Nucleation of superconductivity in a film in a reversing magnetic field

The linearized Ginzburg–Landau operator H = −∂²/∂x² + (−i∂/∂y − A(x))² acts in the continuum strip, with ∂ψ/∂x = 0 at x = 0 and ∂ψ/∂x = 0 at x = 4. The field B = A′ is 2 for 0 < x < 0.5, −2 for 0.5 < x < 2 and 0 for 2 < x < 4, and A(0) = 0. Enclose E, the bottom of the spectrum.

Bounds are rounded outwards (lower ones down, upper ones up), and the least values of G and the parabolas' minima are rounded down. Gaps come from the printed numbers.

Here A = 2x, −2x + 2 and −2 in turn. For ψ = e^(iky)f(x), the potential for f is (A − k)², with lowest level E(k).

From above, take f = −8 + 9x − x² on 1 < x < 4, and 0 elsewhere.
x | ∫f² | ∫f′² | ∫Af² | ∫A²f²
1 to 2 | 391/30 | 109/3 | −577/30 | 3196/105
2 to 4 | 2896/15 | 62/3 | −5792/15 | 11584/15
The best k is ⟨A⟩ ≈ −1.96684, with energy 0.2766 + 3.8947 − 3.8685, so E ≤ 0.303.

At k = −2, for any continuous F, expanding ∫(f′ + Ff)² ≥ 0 bounds E(k) by the least of G = F′ − F² + (A + 2)².
x | F | G | least
0 to 0.25 | −3.8x | 0.2 + 8x − 10.44x² | 0.200
0.25 to 0.5 | 0.17 − 4.48x | −0.5089 + 9.5232x − 16.0704x² | 0.235
0.5 to 0.75 | −1.65 − 0.84x | 12.4375 − 18.772x + 3.2944x² | 0.211
0.75 to 1 | −2.79 + 0.68x | 8.8959 − 12.2056x + 3.5376x² | 0.227
1 to 1.25 | −3.35 + 1.24x | 6.0175 − 7.692x + 2.4624x² | 0.250
1.25 to 1.5 | −3.5 + 1.36x | 5.11 − 6.48x + 2.1504x² | 0.228
1.5 to 1.75 | −3.5 + 1.36x | 5.11 − 6.48x + 2.1504x² | 0.228
1.75 to 2 | −3.29 + 1.24x | 6.4159 − 7.8408x + 2.4624x² | 0.235
2 to 2.25 | −2.57 + 0.88x | −5.7249 + 4.5232x − 0.7744x² | 0.223
2.25 to 2.5 | −1.85 + 0.56x | −2.8625 + 2.072x − 0.3136x² | 0.211
2.5 to 2.75 | −1.55 + 0.44x | −1.9625 + 1.364x − 0.1936x² | 0.237
2.75 to 3 | −1.22 + 0.32x | −1.1684 + 0.7808x − 0.1024x² | 0.204
3 to 3.25 | −1.1 + 0.28x | −0.93 + 0.616x − 0.0784x² | 0.212
3.25 to 3.5 | −0.97 + 0.24x | −0.7009 + 0.4656x − 0.0576x² | 0.203
3.5 to 3.75 | −0.97 + 0.24x | −0.7009 + 0.4656x − 0.0576x² | 0.223
3.75 to 4 | −0.97 + 0.24x | −0.7009 + 0.4656x − 0.0576x² | 0.235
The boundary terms have the right sign, as F(0) = 0 ≥ 0 and F(4) = −0.01 ≤ 0, so E(−2) ≥ 0.200, against an uncertified estimate of 0.264.

A ranges from −2 to 1, and beyond those k the potential only rises. In between, E(k) − k² is a minimum of functions linear in k, so it's concave and lies above its chords. Fine step potentials bound E(k) at each node:
k | E(k) ≥ | parabola below E back to the last node (rounded) | its minimum
−2 | 0.263 | – | –
−1.7 | 0.321 | k² + 3.8933k + 4.0497 | 0.260 at −1.95
−0.7 | 1.187 | k² + 3.2660k + 2.9832 | 0.316 at −1.63
1 | 1.182 | k² − 0.3029k + 0.4849 | 0.461 at 0.15
The weakest stretch, −2 to −1.7, gives E ≥ 0.260.

Finite elements at k = −1.953 give E ≤ 0.261895. Adding nodes where the bound is weakest, with each E(k) bounded to five places:
nodes | weakest k | lower | gap/max abs(B) | seconds
2 | −0.65 | −1.6 | 0.93 | 0.07
4 | −1.95 | 0.26103 | 4.3e-4 | 0.1
6 | −1.95 | 0.261868 | 1.4e-5 | 0.2
With 6 nodes, the parabolas stay above the unrounded upper bound outside [−2, −1.94], so any minimizing k lies there.

At k = −1.953, ⟨x⟩ ≈ 3.07, ⟨(A − k)²⟩ ≈ 0.0493 and E″ ≈ 1.9, and the regions hold 2.2e-4, 0.0718 and 0.9279 of the state (uncertified).